A decomino in the magnetic field B = 2

· ■ ■ ·
■ ■ ■ ·
■ ■ ■ ■
■ · · ·

These unit squares have the origin at the picture's lower left corner. Bound the lowest eigenvalue λ₁ of the continuum (−i∇ − A)², with curl A = B and hard walls.

Bounds, including that on |A|, are rounded outwards (lower ones down, upper ones up). Percentages come from the printed bounds.

The flux is 2×10/2π = 3.18 quanta. Take A = B(−0.5y + 0.9, 0.5x − 0.9).

hull corner | A/B | squared
(3, 4) | (−1.1, 0.6) | 1.57
(1, 4) | (−1.1, −0.4) | 1.37
(0, 3) | (−0.6, −0.9) | 1.17
(0, 0) | (0.9, −0.9) | 1.62
(1, 0) | (0.9, −0.4) | 0.97
(4, 1) | (0.4, 1.1) | 1.37
(4, 2) | (−0.1, 1.1) | 1.22

So |A| ≤ 1.28B, and by the triangle inequality no √λₙ moves faster than 1.28 per unit of B. If the bound so carried for level n exceeds Ritz value n − 1, Lehmann–Goerisch restores tight lower bounds below n. Each step thus spends at least one level. At B = 0, where Lehmann–Goerisch starts the chain from Liu's bound on a higher level, 2.6557 ≤ λ₁ ≤ 2.6560. Each row carries one bound to the next field, checks it against the Ritz value below it, and encloses λ₁ there.

at the old B | new B | carried bound | Ritz | λ₁
λ₂₉ ≥ 45.67 | 0.02 | (√45.67 − 0.0256)² ≥ 45.32 | λ₂₈ ≤ 44.71 | 2.655 to 2.656
λ₂₄ ≥ 40.51 | 0.1 | (√40.51 − 0.1024)² ≥ 39.21 | λ₂₃ ≤ 38.32 | 2.656 to 2.658
λ₂₃ ≥ 38.02 | 0.14 | (√38.02 − 0.0512)² ≥ 37.39 | λ₂₂ ≤ 36.54 | 2.657 to 2.659
λ₂₁ ≥ 35.49 | 0.26 | (√35.49 − 0.1536)² ≥ 33.68 | λ₂₀ ≤ 33.34 | 2.663 to 2.664
λ₁₉ ≥ 32.71 | 0.42 | (√32.71 − 0.2048)² ≥ 30.40 | λ₁₈ ≤ 29.96 | 2.676 to 2.677
λ₁₇ ≥ 28.97 | 0.54 | (√28.97 − 0.1536)² ≥ 27.34 | λ₁₆ ≤ 27.08 | 2.690 to 2.691
λ₁₆ ≥ 26.85 | 0.58 | (√26.85 − 0.0512)² ≥ 26.32 | λ₁₅ ≤ 25.96 | 2.695 to 2.696
λ₁₅ ≥ 25.84 | 0.66 | (√25.84 − 0.1024)² ≥ 24.80 | λ₁₄ ≤ 24.55 | 2.707 to 2.708
λ₁₄ ≥ 24.39 | 0.76 | (√24.39 − 0.128)² ≥ 23.14 | λ₁₃ ≤ 22.71 | 2.723 to 2.725
λ₁₃ ≥ 22.60 | 0.88 | (√22.60 − 0.1536)² ≥ 21.16 | λ₁₂ ≤ 20.86 | 2.746 to 2.748
λ₁₂ ≥ 20.81 | 0.94 | (√20.81 − 0.0768)² ≥ 20.11 | λ₁₁ ≤ 19.89 | 2.759 to 2.760
λ₁₁ ≥ 19.80 | 1.08 | (√19.80 − 0.1792)² ≥ 18.23 | λ₁₀ ≤ 18.09 | 2.792 to 2.794
λ₁₀ ≥ 18.04 | 1.22 | (√18.04 − 0.1792)² ≥ 16.54 | λ₉ ≤ 16.30 | 2.830 to 2.831
λ₉ ≥ 16.25 | 1.32 | (√16.25 − 0.128)² ≥ 15.23 | λ₈ ≤ 15.13 | 2.859 to 2.860
λ₈ ≥ 15.09 | 1.48 | (√15.09 − 0.2048)² ≥ 13.54 | λ₇ ≤ 13.38 | 2.911 to 2.912
λ₇ ≥ 13.33 | 1.6 | (√13.33 − 0.1536)² ≥ 12.23 | λ₆ ≤ 12.06 | 2.953 to 2.955
λ₆ ≥ 11.99 | 1.74 | (√11.99 − 0.1792)² ≥ 10.78 | λ₅ ≤ 10.72 | 3.007 to 3.008
λ₅ ≥ 10.62 | 1.86 | (√10.62 − 0.1536)² ≥ 9.642 | λ₄ ≤ 9.512 | 3.056 to 3.057
λ₄ ≥ 9.432 | 2 | (√9.432 − 0.1792)² ≥ 8.363 | λ₃ ≤ 7.092 | 3.11705 to 3.11738

After 19 steps with 1331 quintic functions (7.0 s), 3.11705 ≤ λ₁ ≤ 3.11738, a width of 0.071% of the magnetic shift, which is about 3.11738 − 2.6557 = 0.46168. Also 5.034 ≤ λ₂ ≤ 5.036 and 7.089 ≤ λ₃ ≤ 7.092. The Landau bound λ₁ ≥ B reaches 64% of λ₁, and the diamagnetic bound, which is the field-free 2.6557, reaches 85%. Uncertified, the field-free state has the position covariance C ≈ [0.286, 0.057; 0.057, 0.272], so its shift B² det C/tr C ≈ 0.534 in the best linear gauge is 1.16 times the true one.